Local energies of the spin-½ Ising J₁–J₂ chain with a field along x and a field along z

Each site n ∈ ℤ has a spin Sₙ of length ½ (ħ = 1), and

H = Σₙ [−SᶻₙSᶻₙ₊₁ + SᶻₙSᶻₙ₊₂ − 0.25 Sˣₙ − 0.5 Sᶻₙ].

Bound the ground-state energy per site, e, by Barta's inequality with Jastrow functions.

Bounds are rounded outwards (lower ones down, upper ones and ⟨H⟩ up). Gaps come from the printed bounds.

No off-diagonal element in the z basis is positive. The ground state is then nonnegative, so for any ψ > 0, e is an average of the local energy Hψ/ψ per site over configurations, and at least its minimum.

For ψ = 1 the local energy is −0.375 on the repeated pattern ↑, 0.125 on ↓, 0.375 on ↑↓, −5/24 on ↑↑↓ and −0.25 on ↑↑↑↓, and a search of all patterns finds nothing lower than −0.375.

For ψ = Πₙ u^(Sᶻₙ) v^(2 SᶻₙSᶻₙ₊₁) w^(2 SᶻₙSᶻₙ₊₂), lowering Sᶻₙ multiplies ψ by u⁻¹ v^(−2Sᶻₙ₋₁ − 2Sᶻₙ₊₁) w^(−2Sᶻₙ₋₂ − 2Sᶻₙ₊₂) (with the values before the move).

pattern | local energy | at u = 2, v = 3/2, w = 2/3
↑ | −0.25 − 0.125u⁻¹v⁻²w⁻² | −0.3125
↓ | 0.25 − 0.125uv⁻²w⁻² | 0.0000
↑↓ | 0.5 − 0.0625(u⁻¹v²w⁻² + uv²w⁻²) | −0.2910
↑↑↓ | −1/12 − (1/12)u⁻¹ − (1/24)uv²w² | −0.2083
↑↑↓↓ | −0.25 − 0.0625(u⁻¹w² + uw²) | −0.3194
↑↑↑↓↓ | −0.25 − 0.025u⁻¹v⁻²w² − 0.05(u⁻¹ + uw²) | −0.32191

Each piece of the local energy depends on at most five consecutive spins, so a configuration is a path through overlapping words, and the lowest is a cycle. The table shows a few, including the lowest from a search of them all, the pattern ↑↑↑↓↓, so e ≥ −0.3220.

For ψ = Πₙ u^(Sᶻₙ) v^(2 SᶻₙSᶻₙ₊₁) w^(2 SᶻₙSᶻₙ₊₂) t^(2 SᶻₙSᶻₙ₊₃), lowering Sᶻₙ multiplies ψ by u⁻¹ v^(−2Sᶻₙ₋₁ − 2Sᶻₙ₊₁) w^(−2Sᶻₙ₋₂ − 2Sᶻₙ₊₂) t^(−2Sᶻₙ₋₃ − 2Sᶻₙ₊₃).

pattern | local energy | at u = 25/16, v = 13/7, w = 17/25, t = 8/9
↑ | −0.25 − 0.125u⁻¹v⁻²w⁻²t⁻² | −0.3135
↓ | 0.25 − 0.125uv⁻²w⁻²t⁻² | 0.0950
↑↓ | 0.5 − 0.0625(u⁻¹v²w⁻²t² + uv²w⁻²t²) | −0.3113
↑↑↓ | −1/12 − (1/12)u⁻¹t⁻² − (1/24)uv²w²t⁻² | −0.2822
↑↑↓↓ | −0.25 − 0.0625(u⁻¹w² + uw²) | −0.3137
↑↓↑↓↓ | 0.25 − 0.05(u⁻¹v² + u) − 0.025uv²w⁻²t⁻² | −0.3072
↑↑↑↑↓↓ | −0.25 − (1/24)(u⁻¹v⁻²t² + u⁻¹t⁻² + uw²t²) | −0.3136

With words of seven spins, the search finds no cycle below the pattern ↑↑↓↓, so e ≥ −0.3137.

A matrix-product state of bond dimension 32 gives e ≤ −0.2965. Each row below optimizes one factor for every product of z components of its type. The factors printed above were simplified, so a row of the same type can do better. A gap is the distance to −0.2965 as a fraction of |e| ≈ 0.2965.

products | factors | e ≥ | gap | some lowest patterns | ⟨H⟩ in ψ | time
one site | 1 | −0.375 | 26% | ↑, ↑↑↓↓ | −0.12499 | 0.01 s
pairs, distance ≤ 1 | 2 | −0.375 | 26% | ↑, ↑↑↓↓ | −0.12499 | 0.01 s
pairs, distance ≤ 2 | 3 | −0.319 | 7.6% | ↑, ↑↓, ↑↑↑↓↓ | −0.285 | 0.01 s
pairs, distance ≤ 3 | 4 | −0.3136 | 5.8% | ↑, ↑↓, ↑↑↓↓ | −0.279 | 0.01 s
pairs, distance ≤ 4 | 5 | −0.313 | 5.6% | ↑, ↑↓, ↑↓↑↓↓ | −0.2899 | 0.01 s
pairs, distance ≤ 5 | 6 | −0.313 | 5.6% | ↑, ↑↓, ↑↓↑↓↓ | −0.2902 | 0.03 s
pairs, distance ≤ 6 | 7 | −0.312 | 5.2% | ↑↓, ↑↓↑↓↓, ↑↑↑↑↓↓ | not computed | 0.1 s
degree ≤ 4, distance ≤ 4 | 15 | −0.3006 | 1.4% | ↑, ↓, ↑↑↑↑↓ | −0.29583 | 0.1 s
degree ≤ 4, distance ≤ 5 | 26 | −0.2977 | 0.40% | ↑, ↑↑↑↓↓, ↑↑↑↑↑↓ | −0.29645 | 0.7 s

So local energies and that state give −0.2977 ≤ e ≤ −0.2965. The lower bound comes from the optimized factors of the row “degree ≤ 4, distance ≤ 5”, by a separate certificate that is not printed. For comparison, locally translation-invariant density matrices on six spins give e ≥ −0.2977 (0.1 s).